A particle in a polyomino of 17 squares

· · · · A B C ·
· · · D E F G ·
H I J K L M N O
· P Q · · · · ·

A to Q are unit squares. Bound the lowest eigenvalue λ of the continuum −∇² in the lettered region, with ψ = 0 on its walls. How is the kinetic energy shared between the directions?

Bounds, including the ranges in percent, are rounded outwards (lower ones down, upper ones up). Gaps and those ranges come from the printed bounds.

Enlarging the region lowers λ, so the enclosing 8×4 box gives λ ≥ π²(1/64 + 1/16) ≥ 0.7710. Rounding it into a disc of the same area 17 also lowers it (Faber–Krahn), so λ ≥ 2.4048²π/17 ≥ 1.068. Along a wall-to-wall chord of length ℓ, the kinetic energy is at least π²/ℓ² per unit probability. Summed over the axis-parallel chords through a point, 1/ℓ² is 1/64 + 1/9 = 73/576 in L, M and N; 1/16 + 1/9 = 25/144 in E, F and G; 1/9 + 1/9 = 2/9 in A, B and C; 1/64 + 1/4 = 17/64 in I, J and K; 1/16 + 1/4 = 5/16 in D; 1/4 + 1/4 = 1/2 in P and Q; and no less in H and O. So λ ≥ 73π²/576 ≥ 1.250.

The inscribed 3×3 rectangle ABCEFGLMN gives λ ≤ 2π²/9 ≤ 2.194. A better trial state mixes the normalized ground states of two rectangles, each extended by zero: u₁ on ABCEFGLMN (3×3, level 2.194) and u₂ on DEFGKLMN (4×2, level 3.085). Where they overlap, (∫uᵢuⱼ, ∫∇uᵢ·∇uⱼ) is (0.722, 1.24) for u₁u₂. These are rounded to the safe side, and ψ = 10u₁ + 3u₂ has ∫ψ² ≥ 152.32 and ∫|∇ψ|² ≤ 321.565, so λ ≤ 2.112.

Hersch's method gives each shared edge its own number p, and adds p∫ψ² over that edge to the energy on one side and −p∫ψ² on the other, which changes nothing in total. Each square then separates into intervals with these Robin coefficients at their ends (∞ at walls), and λ is at least the lowest square's level. The table gives each interval's two coefficients and its ground state, with rounded constants and coordinates measured within the square, and adds up the exact levels, each rounded down.

square | x ends: ground state | y ends: ground state | level ≥
A | (∞, −0.24): sin(1.40x) | (−1.03, ∞): sinh(0.301(1−y)) | 1.963 − 0.091 = 1.872
B | (0.24, 0.71): cos(0.916x − 0.26) | (−0.63, ∞): sin(1.02(1−y)) | 0.838 + 1.031 = 1.869
C | (−0.71, ∞): sin(0.906(1−x)) | (−0.62, ∞): sin(1.03(1−y)) | 0.821 + 1.057 = 1.878
D | (∞, −1.28): sinh(0.943x) | (0.16, ∞): sin(1.67(1−y)) | −0.889 + 2.777 = 1.888
E | (1.28, −0.22): sin(0.754x + 0.53) | (0.48, 1.03): cos(1.14y − 0.40) | 0.569 + 1.290 = 1.859
F | (0.22, 0.66): cos(0.885x − 0.24) | (0.56, 0.63): cos(1.04y − 0.49) | 0.782 + 1.079 = 1.861
G | (−0.66, ∞): sin(0.976(1−x)) | (0.38, 0.62): cos(0.955y − 0.38) | 0.953 + 0.911 = 1.864
H | (∞, −2.85): sinh(2.83x) | (∞, ∞): sin(πy) | −8.011 + 9.869 = 1.858
I | (2.85, −0.83): sinh(0.456x + 0.16) | (−0.19, ∞): sin(1.44(1−y)) | −0.208 + 2.072 = 1.864
J | (0.83, −1.73): cosh(1.77x + 0.51) | (1.75, ∞): sin(2.24(1−y)) | −3.122 + 4.995 = 1.873
K | (1.73, −0.76): sinh(0.512x + 0.30) | (∞, −0.16): sin(1.46y) | −0.262 + 2.136 = 1.874
L | (0.76, −0.12): cos(0.671x − 0.85) | (∞, −0.48): sin(1.19y) | 0.449 + 1.407 = 1.856
M | (0.12, 0.64): cos(0.813x − 0.15) | (∞, −0.56): sin(1.10y) | 0.661 + 1.209 = 1.870
N | (−0.64, 2.85): sin(0.470(1−x) + 0.16) | (∞, −0.38): sin(1.28y) | 0.220 + 1.645 = 1.865
O | (−2.85, ∞): sinh(2.83(1−x)) | (∞, ∞): sin(πy) | −8.011 + 9.869 = 1.858
P | (∞, −1.3): sinh(0.978x) | (∞, 0.19): sin(1.68y) | −0.956 + 2.833 = 1.877
Q | (1.3, ∞): sin(2.12(1−x)) | (∞, −1.75): sinh(1.62y) | 4.497 − 2.617 = 1.880

Hence λ ≥ 1.856, set by L. Subdividing tightens this. Each row below uses the optimal p on its grid for the lower bound, and Rayleigh–Ritz with piecewise biquadratic functions for the upper one. Graded parts grow as 1:3:5:… from both ends.

parts per side | numbers p | functions | lower | upper | gap/upper | time
1 | 22 | 45 | 1.865 | 1.943 | 4.0% | 9 ms
2 equal | 112 | 225 | 1.895 | 1.933 | 2.0% | 30 ms
4 equal | 496 | 993 | 1.912 | 1.930 | 0.93% | 60 ms
8 equal | 2080 | 4161 | 1.9207 | 1.9282 | 0.39% | 0.2 s
8 graded | 2080 | 4161 | 1.9236 | 1.9276 | 0.21% | 0.4 s
16 graded | 8512 | 17025 | 1.9262 | 1.9275 | 0.067% | 1.2 s

The certificate's 1.856 closes 89% of the gap between the chords' 1.250 and the upper bound 1.9275.

Let T be the ground state's kinetic energy along the x axis. Multiplying that term by t is the same as dividing lengths along the axis by √t, and the new level is at most 1.9275 + (t − 1)T.

t | lower | upper | hence
0.25 | 1.3331 | 1.3337 | T ≤ 0.793
0.64 | 1.6538 | 1.6551 | T ≤ 0.761
0.81 | 1.7842 | 1.7858 | T ≤ 0.755
1.21 | 2.0772 | 2.0795 | T ≥ 0.712
1.44 | 2.2387 | 2.2415 | T ≥ 0.707
4 | 3.8299 | 3.8369 | T ≥ 0.634

With 1.9262 ≤ λ ≤ 1.9275, T is 36% to 40% of λ along x (the best trial state has 38.1%).